Weighted cluster bounds for the Hubbard model on a chain with four-rings and four sites per cell at n = 1

Spin-½ electrons move on an infinite one-dimensional lattice with sites A, B, C and D in each cell. Each cell's bonds, with the far end's cell offset in brackets, are of two types:
  α: A–C
  β: B–C, C–D, C–B(1), C–D(1)
Coordination numbers are 1 for A, 2 for B and D, and 5 for C.

  H = −Σ_bonds t T_ij + Σ_sites (U/2) q_i²,

with T_ij = Σ_σ (c†_iσ c_jσ + h.c.) and q_i = n_i − 1. Here t = 1 and U = 4. There is n = 1 electron per site, and e is the ground-state energy per site. How well do clusters of 2 to 8 sites, and stars, bound e from below?

Bounds are rounded outwards (lower ones down, upper ones up), and levels are rounded down unless marked “about”; a tiny safety margin can shift even round values. Unless stated otherwise, gaps and percentages come from the printed numbers.

Single bonds. Sharing each site's terms equally among its bonds writes H as a sum of two-site operators h.
  α, 1 per cell (1 = A, 2 = C): h = −T_12 + 2 q_1² + 0.4 q_2². Its covalent and even ionic singlets form [[0, −2], [−2, 2.4]]. With N = 0 to 4 electrons the lowest levels are 2.4, 1.2 − 0.2√41 ≥ −0.0807, 1.2 − 0.4√34 ≥ −1.1324, 1.2 − 0.2√41 ≥ −0.0807 and 2.4.
  β, 4 per cell (1 = B, 2 = C): h = −T_12 + q_1² + 0.4 q_2². Its covalent and even ionic singlets form [[0, −2], [−2, 1.4]]. The levels are 1.4, 0.7 − 0.1√109 ≥ −0.3441, 0.7 − 0.1√449 ≥ −1.4190, 0.7 − 0.1√109 ≥ −0.3441 and 1.4.
The minima add, so e ≥ [−1.1324 + 4 × (−1.419)]/4 = −1.7021.

Stars. Give each site its own terms and half of each of its bonds. Its neighbours then enter through a single orbital 2, with hopping ½√(Σt²).
  A: Σt² = 1², so h = −0.5 T_12 + 2 q_1², with lowest levels 2, 1 − 0.5√5 ≥ −0.1181, 1 − √2 ≥ −0.4143, 1 − 0.5√5 ≥ −0.1181 and 2 for N = 0 to 4.
  B and D: Σt² = 2 × 1², so h = −√0.5 T_12 + 2 q_1², with lowest levels 2, 1 − 0.5√6 ≥ −0.2248, 1 − √3 ≥ −0.7321, 1 − 0.5√6 ≥ −0.2248 and 2 for N = 0 to 4.
  C: Σt² = 5 × 1², so h = −√1.25 T_12 + 2 q_1², with lowest levels 2, −0.5, 1 − √6 ≥ −1.4495, −0.5 and 2 for N = 0 to 4.
So e ≥ [−0.4143 + 2 × (−0.7321) − 1.4495]/4 = −0.8320.

Upper bounds come from trial states. Uncorrelated sites, filled at random so as to minimize just the on-site terms, have energy 0. A Hartree–Fock state (local spins up to 0.45, a net spin of 0.25 per site) gives e ≤ −0.5226. Matrix-product states of bond dimension 16, 40 and 100 give e ≤ −0.5640, −0.5644 and −0.5645, the last with Sᶻ = 1 per cell. A gap is the distance from a lower bound to −0.5645, relative to the energy 0.5645 gained over the uncorrelated sites.

Anderson's clusters. Averaging a ground state over the lattice's symmetries keeps its energy and gives equivalent terms equal means. The equivalent sites are B ~ D. So if a cluster operator h has the same total coefficient, for each type of term, as one cell of H, then 4e = ⟨h⟩, which is at least the lowest level λ of h over all sectors of particle number and Sᶻ. Particle–hole symmetry makes a chemical potential unnecessary. A cluster's means refer to the lowest state of h, or to a mixture if there are several. The table gives the lower bound on e when each total is shared equally, and when the shares are optimized. Sites are named by position, so B1 is site B of cell 1.
row | sites | shape | bonds | largest sector | equal weights | optimized | gap | seconds
(a) | A0 B0 C0 | path | 1α 1β | 9 | −1.4261 | −1.4261 | 153% | <0.1
(b) | A0 B0 C0 D0 | star | 1α 2β | 36 | −0.9711 | −0.9711 | 72% | <0.1
(c) | A0 C0 B1 C1 | path | 1α 2β | 36 | −1.0514 | −1.0161 | 80% | <0.1
(d) | A0 C0 B1 C1 D1 | 4-ring, one dangling site | 1α 4β | 100 | −0.7724 | −0.7312 | 30% | 0.1
(e) | A0 C0 A1 B1 C1 D1 | 4-ring, two dangling sites | 2α 4β | 400 | −0.7051 | −0.7051 | 25% | 0.1
(f) | A0 B0 C0 D0 B1 C1 D1 | 4-ring, three dangling sites | 1α 6β | 1225 | −0.7140 | −0.6237 | 10% | 1
(g) | C0 A1 B1 C1 D1 B2 C2 D2 | two 4-rings, one dangling site | 1α 8β | 4900 | −0.7276 | −0.5979 | 5.9% | 5
With equal weights (f) and (g) each lose to some smaller cluster. Optimized, (f) with 7 sites beats every equal-weight row.

Number the sites as listed, from 1. Row (c) has bonds α 12, β 23 34. Its optimized weights round to
  h = −T_12 − 2.53 T_23 − 1.47 T_34 + 2 q_1² + 4 q_3² + 2.44 q_2² − 0.44 q_4².
With 0, 1, 2, … electrons the lowest levels are about 8.00, 1.84, −2.17, −3.95, −4.064, −3.95, −2.17, 1.84, 8.00. The proved minimum gives e ≥ −4.0643/4 ≥ −1.0161.

Row (d) has bonds α 12, β 23 25 34 45. Its optimized weights round to
  h = −T_12 − 2.74(T_23 + T_25)/2 − 1.26(T_34 + T_45)/2 + 2 q_1² + 4(q_3² + q_5²)/2 + 2.38 q_2² − 0.38 q_4².
The levels are about 8.00, 3.56, 0.11, −1.72, −2.923, −2.924, −2.923, −1.72, 0.11, 3.56, 8.00. The proved minimum gives e ≥ −2.9245/4 ≥ −0.7312.

Row (g) has bonds α 24, β 13 15 34 45 46 48 67 78. In its certificate, h is the sum over rows of the coefficient times the average of the operators.
operators | equal share | mean at equal shares (uncertified) | optimized coefficient, rounded
T_ij on β bonds, total −4:
  T_13, T_15, T_67, T_78 | 1/2 | 1.06 | −0.85
  T_34, T_45, T_46, T_48 | 1/2 | 0.47 | −3.15
q_i² on C, total 2:
  q_1², q_7² | 2/3 | 0.24 | −0.15
  q_4² | 1/3 | 0.31 | 2.15
The terms that leave no choice add −T_24 + 2 q_2² + 4(q_3² + q_5² + q_6² + q_8²)/4.
The levels are about 8.00, 4.32, 1.62, 0.26, −0.70, −1.62, −2.31, −2.393, −2.391, −2.393, −2.31, −1.62, −0.70, 0.26, 1.62, 4.32, 8.00. The proved minimum gives e ≥ −2.3929/4 ≥ −0.5983. A separate certificate, not shown, has less rounded coefficients, and its own minimum over all particle numbers gives −0.5979. Equal weights let ⟨T_13⟩ exceed ⟨T_34⟩ by 0.59, and the optimum brings both to about 0.74.

Reweighting (g) gains 0.1297, or 80% of its gap at equal weights. By the unrounded bounds of separate runs, reweighting only T_ij gives 44% of that gain and only q_i² gives 3%.

The gap 0.0334 of (g) splits among the terms of H by the difference of their uncertified means:
term | coefficient per site | mean in the bound | in the best trial state | part of the gap
T_ij on α bonds | −0.25 | 0.8516 | 0.8633 | −0.003
T_ij on β bonds | −1 | 0.7403 | 0.6837 | 0.057
q_i² on A | 0.5 | 0.1062 | 0.1010 | −0.003
q_i² on B and D | 1 | 0.1512 | 0.1382 | −0.013
q_i² on C | 0.5 | 0.3020 | 0.2928 | −0.005

Result: −0.5979 ≤ e ≤ −0.5645, a gap of 5.9%. The lower bound comes from the separate certificate for row (g). The best mean-field energy found, −0.5226, is too high by 0.0419 to 0.0753.